Model of an ion on its third red and first blue sidebands with a Stark term and a Kerr term: seventh level of a sector

A doublet (σz = ±1, σ₊ = σ₋† = |↑⟩⟨↓|) couples to an untruncated oscillator a. In units of a's quantum,
H = a†a + 0.1σz + 0.5σz a†a + 0.1a†²a² + 0.15(a³σ₊ + a†³σ₋) + 0.2(a†σ₊ + aσ₋).
Enclose the seventh-lowest eigenvalue E among the states that H connects to |0,↑⟩ (no quanta).

Bounds are rounded outwards (lower ones down, upper ones up). Gaps come from the printed numbers.

aσ₋ annihilates |0,↑⟩, and a†³σ₋ and a†σ₊ alternately generate |0,↑⟩, |3,↓⟩, |4,↑⟩, |7,↓⟩, |8,↑⟩, …. In this chain d(n) = ⟨n|H|n⟩ and β(n) = ⟨n−1|H|n⟩², counting sites from 0.
|4j,↑⟩: d(2j) = 4j + 0.1 + 0.5(4j) + 0.1(4j)(4j−1) = 1.6j² + 5.6j + 0.1, β(2j) = 0.04(4j).
|4j+3,↓⟩: d(2j+1) = (4j+3) − 0.1 − 0.5(4j+3) + 0.1(4j+3)(4j+2) = 1.6j² + 4j + 2, β(2j+1) = 0.0225(4j+3)(4j+2)(4j+1).
Thus d = 0.1, 2, 7.3, 7.6, 17.7, 16.4, 31.3, 28.4, … and β = 0, 0.135, 0.16, 4.725, 0.32, 22.275, 0.48, 61.425, ….

For any weight q > 0, a link can lower the energy by at most qψ(n)² + (β/q)ψ(n−1)², by a completed square. So H ≥ diag R, with R(n) = d(n) − q(n) − β(n+1)/q(n+1) and q(0) = 0. For the tail, q(2j) = 0.64(4j) and q(2j+1) = 0.025(4j+3)(4j+2) give
R(2j) = 1.6j² + 5.6j + 0.1 − 0.64(4j) − 0.9(4j+1) = 1.6j² − 0.56j − 0.8,
R(2j+1) = 1.6j² + 4j + 2 − 0.025(4j+3)(4j+2) − 0.0625 = 1.2j² + 3.5j + 1.7875.
Beyond site 9, R(n) ≥ R(10) = 36.4 ≥ x = 22.136, so there the pivots of H − x, eliminated inwards by p(n) = d(n) − x − β(n+1)/p(n+1), are at least q(n). From q(10) = 12.8, rounding down:
p(9): 21.464 − 0.8/12.8 → 21.401
p(8): 25.964 − 130.815/21.401 → 19.851
p(7): 6.264 − 0.64/19.851 → 6.231
p(6): 9.164 − 61.425/6.231 → −0.694
p(5): −5.736 + 0.48/0.694 → −5.045
p(4): −4.436 + 22.275/5.045 → −0.021
p(3): −14.536 + 0.32/0.021 → 0.702
p(2): −14.836 − 4.725/0.702 → −21.567
p(1): −20.136 + 0.16/21.567 → −20.129
p(0): −22.036 + 0.135/20.129 → −22.03
With six negative pivots, Sylvester's law of inertia allows at most six levels below x, so E ≥ 22.136.

Cutting the chain after site 9 can only raise each level (Ritz). At x = 22.138, rounding up:
p(9): 21.462 → 21.462
p(8): 25.962 − 130.815/21.462 → 19.867
p(7): 6.262 − 0.64/19.867 → 6.23
p(6): 9.162 − 61.425/6.23 → −0.697
p(5): −5.738 + 0.48/0.697 → −5.049
p(4): −4.438 + 22.275/5.049 → −0.026
p(3): −14.538 + 0.32/0.026 → −2.23
p(2): −14.838 + 4.725/2.23 → −12.719
p(1): −20.138 + 0.16/12.719 → −20.125
p(0): −22.038 + 0.135/20.125 → −22.031
Seven are negative, so E < 22.138.

Likewise, with more digits and enough sites to converge, for levels 1 to 8:
level | uncoupled | lower | upper
1 | 0.1 | 0.0306 | 0.0307
2 | 2 | 2.0335 | 2.0336
3 | 7.3 | 5.2827 | 5.2828
4 | 7.6 | 9.6035 | 9.6036
5 | 16.4 | 12.3042 | 12.3043
6 | 17.7 | 21.5553 | 21.5554
7 | 28.4 | 22.1368 | 22.1369
8 | 31.3 | 34.1583 | 34.1584
Levels 6 and 7 stay at least 0.581 apart.

Levels 6 to 8 have the mean spacing D ≈ 6.30. Each row is a separate certificate, whose pivots keep more digits than the worked ones.
last site kept | lower (pivots) | upper (chain cut there) | gap/D | time
6 | 21.91 | 31.34 | 1.5 | 5 ms
7 | 22.126 | 22.148 | 0.0035 | 5 ms
8 | 22.127 | 22.140 | 0.0021 | 6 ms
9 | 22.1368256 | 22.1368354 | 1.6e-6 | 4 ms
10 | 22.1368307 | 22.1368327 | 3.2e-7 | 4 ms
11 | 22.1368322233 | 22.1368322242 | 1.4e-10 | 4 ms

The uncertified eigenvector's largest weights are 33% on |15,↓⟩, 24% on |8,↑⟩ and 21% on |11,↓⟩, with ⟨a†a⟩ ≈ 11.8 and ⟨σz⟩ ≈ −0.092.